Seven quantum particles joined as a network of 12 bonds: bounds from springs

Seven distinguishable particles of mass 1, except that numbers 2 and 3 have mass 4, move in the two-dimensional continuum at zero total momentum. They are bonded along 16, 17, 24, 25, 27, 34, 35, 37, 45, 46, 56, 67, and H = Σpᵢ²/2mᵢ + Σ_bonds v(r), with ħ = 1. Bound the ground-state energy E for v = −1/r and v = r⁴.

Bounds are rounded outwards (lower ones down, upper ones up), and the constants in their formulas in the safe direction. Percentages come from the printed numbers.

If the kinetic energy is at least Σap², with each p conjugate to its bond, then E is at least the sum of the lowest levels e(a) of ap² + v. The naive split divides each particle's 1/2m equally among its bonds. Any springs kr²/2 on the bonds give a split that wastes nothing: if their ground state has ⟨r²⟩ = D on a bond, then a = kD²/2 and p = Σₗ⟨rₗ·r⟩pₗ/⟨r²⟩ (optimized Hall–Post). In the tables D, a and e are rounded down in turn, and sums count each bond of a row. For k = 1 the normal modes' z = ω² solve (4z − 3)(z − 5)(4z⁴ − 55z³ + 261z² − 493z + 299) = 0, and are 0.750, 1.16, 2.68, 4.29, 5, 5.63, so Σω = ΣD ≈ 10.26.
bonds | naive a | D | a
16 | 1/4 + 1/8 = 3/8 | 1.06986 | 0.57230
17 | 1/4 + 1/8 = 3/8 | 1.06433 | 0.56639
24, 25, 34, 35 | 1/24 + 1/8 = 1/6 | 0.72943 | 0.26603
27, 37 | 1/24 + 1/8 = 1/6 | 0.75726 | 0.28672
45 | 1/8 + 1/8 = 1/4 | 0.89442 | 0.39999
46, 56 | 1/8 + 1/8 = 1/4 | 0.93792 | 0.43984
67 | 1/8 + 1/8 = 1/4 | 0.92025 | 0.42343

For v = −1/r, scaling gives e(a) = −1/a. The best springs obey k ∝ 1/D^(3/2), solved by iteration (0.06 s) and rounded.
bond | naive e | e at k = 1 | tuned k | D | a | e
16 | −2.667 | −1.748 | 0.24 | 2.0114 | 0.4854 | −2.061
17 | −2.667 | −1.766 | 0.26 | 1.9318 | 0.4851 | −2.062
24 (×4) | −6.000 | −3.759 | 1 | 0.7803 | 0.3044 | −3.286
27 (×2) | −6.000 | −3.488 | 0.84 | 0.8767 | 0.3228 | −3.098
45 | −4.000 | −2.501 | 0.67 | 1.0232 | 0.3507 | −2.852
46 (×2) | −4.000 | −2.274 | 0.48 | 1.2694 | 0.3867 | −2.586
67 | −4.000 | −2.362 | 0.45 | 1.3244 | 0.3946 | −2.535
Summing over bonds gives E ≥ −57.334 (naive), −34.937 (k = 1) and −34.022 (tuned k). Parabolas α + 4.43 kr²/2 that touch v lie above it, so envelope theory gives Σα + Σω ≤ −25.507 + 8.080 × √4.43, and E ≤ −8.500. A Gaussian with variances sD has ⟨H⟩ ≤ 2.0200/s − 14.690/√s, so E ≤ −26.707 at s = 0.0756. Write it as exp(−ρ²/4s). Any function of this hyperradius ρ sees at most −0.67334∇² − 47.627/ρ in 12 dimensions, the operator that reproduces those terms, so E ≤ −27.841.
Thus −34.022 ≤ E ≤ −27.841. Relative to the best upper bound, the three splits fall short by 106%, 25% and 22%, and the envelope misses by 69%. Tuning the springs closes 13% of the gap left at k = 1.

For v = r⁴, scaling gives e(a) ≥ 2.34482 a^(2/3). The best springs obey k ∝ D, solved by iteration (0.06 s) and rounded.
bond | naive e | e at k = 1 | tuned k | D | a | e
16 | 1.219 | 1.6163 | 1 | 1.08202 | 0.58538 | 1.6408
17 | 1.219 | 1.6051 | 1 | 1.08294 | 0.58637 | 1.6426
24 (×4) | 0.710 | 0.9699 | 0.76 | 0.81705 | 0.25367 | 0.9396
27 (×2) | 0.710 | 1.0195 | 0.78 | 0.84157 | 0.27621 | 0.9944
45 | 0.930 | 1.2729 | 0.9 | 0.97128 | 0.42452 | 1.3244
46 (×2) | 0.930 | 1.3561 | 0.92 | 0.99494 | 0.45535 | 1.3878
67 | 0.930 | 1.3222 | 0.9 | 0.97128 | 0.42452 | 1.3244
Summing over bonds gives E ≥ 10.418 (naive), 14.4473 (k = 1) and 14.4550 (tuned k). Parabolas α + 2.65 kr²/2 that touch v lie below it, so envelope theory gives Σα + Σω ≥ −3.880 + 9.540 × √2.65, and E ≥ 11.649. A Gaussian with variances sD has ⟨H⟩ ≤ 2.3852/s + 82.377 s², so E ≤ 14.680 at s = 0.244. Functions of its hyperradius see at most −0.79507∇² + 0.49034 ρ⁴ in 12 dimensions, so E ≤ 14.612.
Thus 14.4550 ≤ E ≤ 14.612. Relative to the best upper bound, the three splits fall short by 29%, 1.1% and 1.1%, and the envelope misses by 20%. Tuning the springs closes 5% of the gap left at k = 1.